A sum of squares for a p-wave superconductor on an infinite chain of period four

The c are fermion operators, and n = c†c. The number of particles is free. H is the sum of h over all shifts of the site numbers by multiples of 4. Enclose the ground-state energy per cell, e₀, for
  h = n₁ − 2n₂ + (c₂c₁ + 2c₃c₂ + c₄c₃ + c₅c₄ − 3c†₁c₂ − 3c†₂c₃ − c†₃c₄ − 3c†₄c₅ + h.c.)

Bounds are rounded outwards (lower ones down, upper ones up). Percentages come from the rounded numbers as printed.

The aim is to write the energy as a constant plus squares A†A, whose means cannot be negative. H is unchanged by complex conjugation and shifts. Average the ground state over the group that these generate, and write ≃ between operators that then have equal means. Then h ≃ n₁ − 2n₂ + 2c₂c₁ + 4c₃c₂ + 2c₄c₃ + 2c₅c₄ − 6c†₁c₂ − 6c†₂c₃ − 2c†₃c₄ − 6c†₄c₅. Take
  A₁ = 3c₄ − 5c₅ + 2c₆ + 2c†₄ − 2c†₆ − c†₇
    A₁†A₁ = 9 + 5n₄ + 25n₅ − n₇ + (10c₅c₄ − 10c₆c₄ − 3c₇c₄ + 10c₆c₅ + 5c₇c₅ − 2c₇c₆ − 15c†₄c₅ + 10c†₄c₆ + 2c†₄c₇ − 10c†₅c₆ − 2c†₆c₇ + h.c.) ≃ 9 + 25n₁ − n₃ + 5n₄ + 20c₂c₁ + 10c₃c₁ − 4c₃c₂ + 20c₅c₄ − 20c₆c₄ − 6c₇c₄ − 20c†₁c₂ − 4c†₂c₃ − 30c†₄c₅ + 20c†₄c₆ + 4c†₄c₇
  A₂ = 3c₁ − 6c₂ + 7c₃ − 8c†₂ − 6c†₃
    A₂†A₂ = 100 + 9n₁ − 28n₂ + 13n₃ − (24c₂c₁ + 18c₃c₁ − 92c₃c₂ + 18c†₁c₂ − 21c†₁c₃ + 90c†₂c₃ + h.c.) ≃ 100 + 9n₁ − 28n₂ + 13n₃ − 48c₂c₁ − 36c₃c₁ + 184c₃c₂ − 36c†₁c₂ + 42c†₁c₃ − 180c†₂c₃
  A₃ = 4c₃ − 4c₄ + 3c₅ + 4c†₃ + 6c†₄ + 3c†₅
    A₃†A₃ = 61 − 20n₄ + (40c₄c₃ − 30c₅c₄ − 40c†₃c₄ − 30c†₄c₅ + h.c.) ≃ 61 − 20n₄ + 80c₄c₃ − 60c₅c₄ − 80c†₃c₄ − 60c†₄c₅
  A₄ = 3c₄ − 2c₆ + 3c†₄ + 6c†₅ + 6c†₆ + 2c†₇
    A₄†A₄ = 85 − 36n₅ − 32n₆ − 4n₇ + (18c₅c₄ + 24c₆c₄ + 6c₇c₄ + 12c₆c₅ − 4c₇c₆ − 18c†₄c₅ − 24c†₄c₆ − 6c†₄c₇ − 36c†₅c₆ − 12c†₅c₇ − 12c†₆c₇ + h.c.) ≃ 85 − 36n₁ − 32n₂ − 4n₃ + 24c₂c₁ − 8c₃c₂ + 36c₅c₄ + 48c₆c₄ + 12c₇c₄ − 72c†₁c₂ − 24c†₁c₃ − 24c†₂c₃ − 36c†₄c₅ − 48c†₄c₆ − 12c†₄c₇
Let W = 12A₁†A₁ + 3A₂†A₂ + 3A₃†A₃ + 5A₄†A₄, and compare it with the energy term by term:
operator | coefficient in W | in 120h
c†₁c₂ | 12·(−20) + 3·(−36) + 5·(−72) = −708 | −720
c†₂c₃ | 12·(−4) + 3·(−180) + 5·(−24) = −708 | −720
c†₃c₄ | 3·(−80) = −240 | −240
c†₄c₅ | 12·(−30) + 3·(−60) + 5·(−36) = −720 | −720
c₂c₁ | 12·20 + 3·(−48) + 5·24 = 216 | 240
c₃c₂ | 12·(−4) + 3·184 + 5·(−8) = 464 | 480
c₄c₃ | 3·80 = 240 | 240
c₅c₄ | 12·20 + 3·(−60) + 5·36 = 240 | 240
n₁ | 12·25 + 3·9 + 5·(−36) = 147 | 120
n₂ | 3·(−28) + 5·(−32) = −244 | −240
n₄ | 12·5 + 3·(−20) = 0 | 0
c†₄c₆ | 12·20 + 5·(−48) = 0 | 0
c₆c₄ | 12·(−20) + 5·48 = 0 | 0
c₇c₄ | 12·(−6) + 5·12 = −12 | 0
c₃c₁ | 12·10 + 3·(−36) = 12 | 0
c†₄c₇ | 12·4 + 5·(−12) = −12 | 0
n₃ | 12·(−1) + 3·13 + 5·(−4) = 7 | 0
c†₁c₃ | 3·42 + 5·(−24) = 6 | 0
1 | 12·9 + 3·100 + 3·61 + 5·85 = 1016 | 0
So 120h ≃ W − 1016 − 27n₁ + 4n₂ − 7n₃ + 24c₂c₁ − 12c₃c₁ + 16c₃c₂ + 12c₇c₄ − 12c†₁c₂ − 6c†₁c₃ − 12c†₂c₃ + 12c†₄c₇. As ⟨W⟩ ≥ 0 and products of n's have means in [0, 1] and the other terms in [−½, ½], e₀ ≥ (−1016 − 27 − 7 − 12 − 6 − 8 − 6 − 6 − 3 − 6 − 6)/120 = −1103/120 ≥ −9.1917.

For an upper bound, take the state (unnormalized; a ket lists its sites' occupations, and its own creation operators stand in the order of those sites), repeated every four sites:
  2|0000⟩ − 3|1100⟩ − 6|1010⟩ − 4|1001⟩ − 5|0110⟩ − 4|0101⟩ − 3|0011⟩ + 2|1111⟩ on sites 4, 5, 6 and 7, with ⟨c†₅c₆⟩ = 30/119, ⟨c†₆c₇⟩ = 44/119, ⟨c†₄c₅⟩ = 46/119, ⟨c₆c₅⟩ = −18/119, ⟨c₇c₆⟩ = ⟨c₅c₄⟩ = −12/119, ⟨n₅⟩ = 54/119, ⟨n₆⟩ = 74/119
The blocks are created one after another. Between two of them, hopping and pairing have mean 0, and densities are independent. This gives −6·(30/119) − 6·(44/119) − 6·(46/119) = −720/119 from the hopping, 2·(−18/119) + 6·(−12/119) = −108/119 from the pairing and 54/119 − 2·(74/119) = −94/119 from the site terms. So ⟨h⟩ = −922/119 ≤ −7.7478.

Hence −9.1917 ≤ e₀ ≤ −7.7478, a gap of 21% of the energy that the trial state gains by hopping and pairing (6.958). A ring of 12 sites gives −8.469 (uncertified).